The equation of state of the Kondo lattice model on the cross-linked ladder

Spin-½ electrons move on an infinite one-dimensional lattice with sites A and B in each cell. Each site i also has a localized spin ½, labelled i′. Each cell's bonds, with the far end's cell offset in brackets, are of three types:
  α (legs): A–A(1), B–B(1), with t = 1
  β (rungs): A–B, with t = 0.5
  γ (diagonals): A–B(1), B–A(1), with t = −0.2
Each site has five bonds.

  H = −Σ_bonds t T_ij + Σ_sites J_K S_i·S_i′,

with T_ij = Σ_σ (c†_iσ c_jσ + h.c.), n_i = n_i↑ + n_i↓ and S_i the spin at i. Here J_K = 1. Let e(n) be the ground-state energy per site at n electrons per site. What do bounds on it prove about the chemical potential, the charge gap at n = 1/2 and phase separation?

Bounds are rounded outwards (lower ones down, upper ones up), and the lines' intercepts down. Percentages come from the printed numbers.

Lower bounds come from Anderson's argument. In a symmetry-averaged state equivalent terms have equal means, so one cell of H − μ Σ n_i has the same mean as any cluster operator h with the same total coefficient for each type of term. That mean is at least the lowest level of h over all particle numbers. All sites are equivalent. The coefficients are optimized on the sites A0 B0 A1, and then on A0 B0 A1 B1 A2, there with T_ij and S_i·S_j allowed on further pairs, in 8 s a point. Sites are named by position, so B1 is site B of cell 1. Upper bounds are from matrix-product states of bond dimension up to 56. The gap between the two is given relative to the energy that the upper bound gains over uncorrelated sites, filled at random so as to minimize just the on-site terms.

At n = 1/2, with sites numbered from 1 as listed, the coefficients on three sites, at μ = −2.21, round to
  h = −2 T_13 − 0.5 T_12 + 0.4 T_23 + 0.99 S_1·S_1′ + 0.06 S_2·S_2′ + 0.95 S_3·S_3′ + 2.2 n_1 + 0.15 n_2 + 2.07 n_3.
With 0, 1, 2, … electrons the lowest levels are about 0.00, −0.406, −0.405, −0.31, 0.26, 4.09, 8.84. The proved minimum gives e ≥ [−0.4065 − 2.21]/2 ≥ −1.309. A separate certificate, not shown, has less rounded coefficients, and its own minimum over all particle numbers gives −1.308.

The table's other lower bounds, including all those on 5 sites, come from separate certificates that are not shown. Unless stated otherwise, what follows uses the better lower bound in each row. Each certificate holds at every density, as a line of slope μ below e(n).
n | lower bound, 3 sites | lower bound, 5 sites | upper bound | uncorrelated sites | gap | the better bound's line
1/4 | −0.674 | −0.635 | −0.575 | −0.188 | 16% | −0.028 − 2.43n
1/2 | −1.308 | −1.135 | −0.993 | −0.375 | 23% | −0.273 − 1.724n
3/4 | −1.765 | −1.487 | −1.262 | −0.563 | 32% | −0.87 − 0.823n
1 | −2.132 | −1.594 | −1.422 | −0.750 | 26% | −1.497 − 0.097n
5/4 | −2.056 | −1.542 | −1.314 | −0.563 | 30% | −2.221 + 0.543n
3/2 | −1.558 | −1.324 | −1.101 | −0.375 | 31% | −3.148 + 1.216n
7/4 | −0.844 | −0.798 | −0.698 | −0.188 | 20% | −5.485 + 2.678n
Exactly, e(0) = 0 and e(2) = 0.

Since e is convex, its slopes on either side of n lie between those of any chords to a lower and a higher density. The best chords give:
  n = 1/4: μ ≥ (−0.635 − 0)/0.25 ≥ −2.54 and μ ≤ (−0.993 + 0.635)/0.25 ≤ −1.43
  n = 1/2: μ ≥ (−1.135 + 0.575)/0.25 ≥ −2.24 and μ ≤ (−1.422 + 1.135)/0.5 ≤ −0.57
  n = 3/4: μ ≥ (−1.487 + 0.575)/0.5 ≥ −1.83 and μ ≤ (−1.422 + 1.487)/0.25 ≤ 0.26
  n = 1: μ ≥ (−1.594 + 0.993)/0.5 ≥ −1.21 and μ ≤ (−1.101 + 1.594)/0.5 ≤ 0.99
  n = 5/4: μ ≥ (−1.542 + 1.422)/0.25 ≥ −0.48 and μ ≤ (−0.698 + 1.542)/0.5 ≤ 1.69
  n = 3/2: μ ≥ (−1.324 + 1.422)/0.5 ≥ 0.19 and μ ≤ (−0.698 + 1.324)/0.25 ≤ 2.51
  n = 7/4: μ ≥ (−0.798 + 1.101)/0.25 ≥ 1.21 and μ ≤ (0 + 0.798)/0.25 ≤ 3.20
The charge gap at n = 1/2, the jump of the slope, is at most −0.57 + 2.24 = 1.67. Chords cannot show that it is positive.

If two densities coexist, e is linear between them. That rules out these pairs, and any that enclose them:
  0 and 1/2: mixed with weights 1/2 and 1/2, they have energy at least −0.568, but e(1/4) ≤ −0.575;
  1/4 and 1: mixed with weights 2/3 and 1/3, they have energy at least −0.955, but e(1/2) ≤ −0.993;
  1/2 and 5/4: mixed with weights 1/3 and 2/3, they have energy at least −1.407, but e(1) ≤ −1.422;
  1 and 7/4: mixed with weights 1/3 and 2/3, they have energy at least −1.064, but e(3/2) ≤ −1.101;
  3/2 and 2: mixed with weights 1/2 and 1/2, they have energy at least −0.662, but e(7/4) ≤ −0.698.

At a given μ the density minimizes e − μn. A line a + sn and a trial value Φ of e − μn then require a + (s − μ)n ≤ Φ.
  At μ = −1.5 the state with n = 1/2 reaches −0.243, so n ≥ (−0.243 + 0.028)/(−2.43 + 1.5) ≥ 0.23 and n ≤ (−0.243 + 1.497)/(−0.097 + 1.5) ≤ 0.90.
  At μ = −0.5 the state with n = 1 reaches −0.922, so n ≥ (−0.922 + 0.273)/(−1.724 + 0.5) ≥ 0.53 and n ≤ (−0.922 + 2.221)/(0.543 + 0.5) ≤ 1.25.
  At μ = 0.5 the state with n = 5/4 reaches −1.939, so n ≥ (−1.939 + 0.870)/(−0.823 − 0.5) ≥ 0.80 and n ≤ (−1.939 + 5.485)/(2.678 − 0.5) ≤ 1.63.
  At μ = 1.5 the state with n = 3/2 reaches −3.351, so n ≥ (−3.351 + 2.221)/(0.543 − 1.5) ≥ 1.18 and n ≤ (−3.351 + 5.485)/(2.678 − 1.5) ≤ 1.82.